How a Zeeman field on C3 polarizes the rest of acrylonitrile

Acrylonitrile, C₃H₃N, is the planar all-trans zigzag CH₂–CH(CN), numbered 1 to 2 in that order, with C3–N4 on C2. Its chain bonds lie in the yz plane at ±30° to +y, with the even atoms towards +z, and all its angles are 120° (180° at a triple bond), with the zigzag continued by the CN on C2. It has C1–C2 = 1.34, C2–C3 = 1.43, C3–N4 = 1.16 and C–H = 1.09 Å. Ĥ is the Coulomb Hamiltonian of 4 π electrons (24 more are frozen) in 4 orbitals: π₁² π₂² of Hartree–Fock (RHF) in cc-pVDZ, and the 2 virtual π combinations closest to the STO-3G space. Its rounded integrals define a finite-basis problem, not the continuum one. Energies are in Eh, with totals counted from E(RHF) = −169.780 Eh. The Fock levels are π₁ −0.516 (40% on C3), π₂ −0.393 (36% on C1), π₃ 0.186 (46% on C1) and π₄ 0.403 (42% on C3). Percentages are uncertified weights of orbitals on atoms and, below, of vectors in excitations i → a of the RHF determinant (only the largest are listed).

ψ is the lowest of 20 ¹A′ states (in Cs), with energy E₀. Let O_b be the π spin S_z on atom b, in Löwdin-orthogonalized projections of the valence STO-3G functions. Adding −εO_a to Ĥ, where a is C3, changes ⟨O_b⟩ by εR_b to first order. Bound R_b, first when b is C1. Bounds are rounded outwards. Widths are taken from the printed bounds; other table entries, intermediate steps and diagnostics use unrounded values.

As an exception, the self-response's ratio to the uncoupled one comes from the printed numbers. Its range is rounded outwards.

R_b = 2⟨f|K⁻¹|g⟩, where K = Ĥ − E₀, and f and g are O_aψ and O_bψ, both triplets. An untimed diagonalization, then verified, supplies ψ and the gap in K ⪰ Δ for each symmetry in which f has a part:
symmetry | states | lowest state | Δ | f consists of | ‖f‖ | ‖g‖ | ⟨f, g⟩
³A′ | 15 | 86% π₂ → π₃ | 0.195 | 61% π₁ → π₄ and 18% π₁ → π₃ | 0.4017 | 0.4128 | 0.0081

For any x and y, with residuals r = f − Kx and s = g − Ky, J = ⟨f, y⟩ + ⟨x, s⟩ is off by ⟨r|K⁻¹|s⟩. As ‖2K⁻¹ − 1/Δ‖ ≤ 1/Δ, R_b lies in 2J + (⟨r, s⟩ ± ‖r‖‖s‖)/Δ (Barnsley–Robinson). With x = y = 0 this is (0.008133 ± 0.4017×0.4128)/0.195 ≈ [−0.81, 0.90]. Taking x = f/ω, with f's mean excitation energy ω = 0.346, and y likewise, gives 0.1252 + (0.01129 ± 0.1556×0.09912)/0.195 ≈ [0.10, 0.27]. Later rows make J stationary in larger spaces: the span of O_cψ over all atoms c, or excitations of the determinant. Widths are relative to the uncertified R_b = 0.183.
x and y | dimension | ms | 2J | centre shift | ± | R_b | relative width | R_a
x = y = 0 | 0 | 0.4 | 0 | 0.042 | 0.85 | [−0.81, 0.90] | 934% | [0.00, 1.66]
x ∝ f, y ∝ g | 1 | 0.4 | 0.125 | 0.058 | 0.079 | [0.10, 0.27] | 93% | [0.93, 1.19]
span of all O_cψ | 3 | 0.7 | 0.1846 | −0.0023 | 0.0144 | [0.167, 0.197] | 16% | [1.025, 1.073]
singles | 4 | 0.5 | 0.151 | 0.091 | 0.438 | [−0.20, 0.68] | 481% | [0.90, 1.55]
up to doubles | 11 | 0.4 | 0.139 | 0.11 | 0.416 | [−0.17, 0.67] | 459% | [0.92, 1.54]

The 3 vectors made from the correlated ψ give an interval 28 times narrower than the 11 excitations of the determinant.

For all atoms, beside the uncertified sum over uncoupled RHF orbitals:
b | bonds from C3 | ⟨f, g⟩ | uncoupled | x ∝ f, y ∝ g | span of all O_cψ | first of all the trial spaces to fix the sign
C3 | 0 | 0.1614 | 0.296 | [0.93, 1.19] | [1.025, 1.073] | x ∝ f, y ∝ g
C2 | 1 | −0.0160 | −0.014 | [−0.33, 0.02] | [−0.152, −0.122] | span of all O_cψ
N4 | 1 | −0.1535 | −0.284 | [−1.18, −1.00] | [−1.121, −1.068] | x ∝ f, y ∝ g
C1 | 2 | 0.0081 | 0.002 | [0.10, 0.27] | [0.167, 0.197] | x ∝ f, y ∝ g

The signs provably alternate with the number of bonds. By the best bounds on R_a, the self-response is 3.46 to 3.63 times the uncoupled one.